First stop band of a dielectric stack of two layers

An infinite stack of period 1 has thicknesses d = 0.8 and 0.2 and permittivities ε = 3 and 2. Let ν be the period over the vacuum wavelength, and λ = (2πν)². At normal incidence −(p u′)′ = λ w u, with p = 1 and w = ε. Bound the edges ν₁ and ν₂ of the first gap.

Bounds are rounded outwards (lower ones down, upper ones up). Percentages come from the printed numbers, and those after “at least” are rounded down.

The edges are the two lowest antiperiodic eigenvalues λⱼ = 1/xⱼ, and by Hadamard's theorem the period's transfer matrix has (2 + tr T)/4 = Π(1 − λxⱼ). A layer with r = d/p, m = wd and φ² = λrm multiplies (u, pu′) by [[cos φ, r sin φ/φ], [−λm sin φ/φ, cos φ]]. The running product T is a power series with exact rational coefficients, shown here cut short and rounded:

through layer | r | m | T₁₁ | T₁₂ | T₂₁ | T₂₂
1 | 0.8 | 2.4 | 1 − 0.96λ + 0.1536λ² | 0.8 − 0.256λ | −2.4λ + 0.768λ² | 1 − 0.96λ + 0.1536λ²
2 | 0.2 | 0.4 | 1 − 1.48λ + 0.35227λ² | 1 − 0.48267λ | −2.8λ + 1.2533λ² | 1 − 1.32λ + 0.29893λ²

The full, unrounded product has
(2 + tr T)/4 ≈ 1 − 0.7 λ + 0.1628000 λ² − 0.01512356 λ³ + 0.0007521732 λ⁴ − 2.327073×10⁻⁵ λ⁵ + …

The xⱼ are the Green's operator's eigenvalues, all positive, and Newton's identities give its traces sₙ = Σ xⱼⁿ:
s₁ = Σr Σm/4 = 1×2.8/4 = 0.7
s₂ ≈ 0.7 s₁ − 0.1628000 × 2 ≈ 0.1644000
s₃ ≈ 0.7 s₂ − 0.1628000 s₁ + 0.01512356 × 3 ≈ 0.04649068
s₄ ≈ 0.7 s₃ − 0.1628000 s₂ + 0.01512356 s₁ − 0.0007521732 × 4 ≈ 0.01335696
s₅ ≈ 0.7 s₄ − 0.1628000 s₃ + 0.01512356 s₂ − 0.0007521732 s₁ + 2.327073×10⁻⁵ × 5 ≈ 0.003857335

Since x₁ ≤ s₁, ν₁ ≥ 0.190 (Lyapunov, Krein). The ratio sₙ/sₙ₋₁ bounds x₁ from below, being a weighted mean of the xⱼ. Likewise the roots of (s₃ − xs₂)(s₅ − xs₄) = (s₄ − xs₃)² are Ritz values, and bound x₁ and x₂ from below. From these s₂ to s₅, x² − 0.381779x + 0.0267166 ≈ 0, so x₁ ≥ 0.28949 and x₂ ≥ 0.0922. Each leaves less of s₅ for the other: x₁⁵ + x₂⁵ ≤ s₅, with x₂ ≤ x₁, gives x₁ ≤ 0.32894 and x₂ ≤ 0.284. The exact traces confirm all four. Without rounding, in terms of ν = 1/(2π√x), and ending at other traces, against a true gap of about 0.019633 (uncertified, from the roots of 2 + tr T):

last trace | ν₁ | ν₂ | share of the gap proved
1 | ≥ 0.190 | ≥ 0.269 | none
2 | [0.249, 0.329] | ≥ 0.297 | none
3 | [0.265, 0.300] | ≥ 0.297 | none
4 | [0.272, 0.297] | [0.298, 1.080] | 5.09%
5 | [0.277, 0.296] | [0.299, 0.524] | 15.3%
6 | [0.282, 0.294] | [0.301, 0.340] | 35.7%
7 | [0.2882, 0.2904] | [0.3063, 0.3120] | 81.0%
8 | [0.28918, 0.28942] | [0.30855, 0.30927] | 97.4%
9 | [0.289280, 0.289306] | [0.308880, 0.308966] | 99.7%

Nine traces take 14 ms and forbid 0.289306 < ν < 0.308880, a band 6.5% as wide as its central frequency. By their upper bounds, the two edges supply at least 43% and 37% of s₁, and 59% and 40% of s₃. The travel time is Σ√(rm) ≈ 1.386 + 0.2828, so Bragg's condition gives ν ≈ 0.300, inside the gap.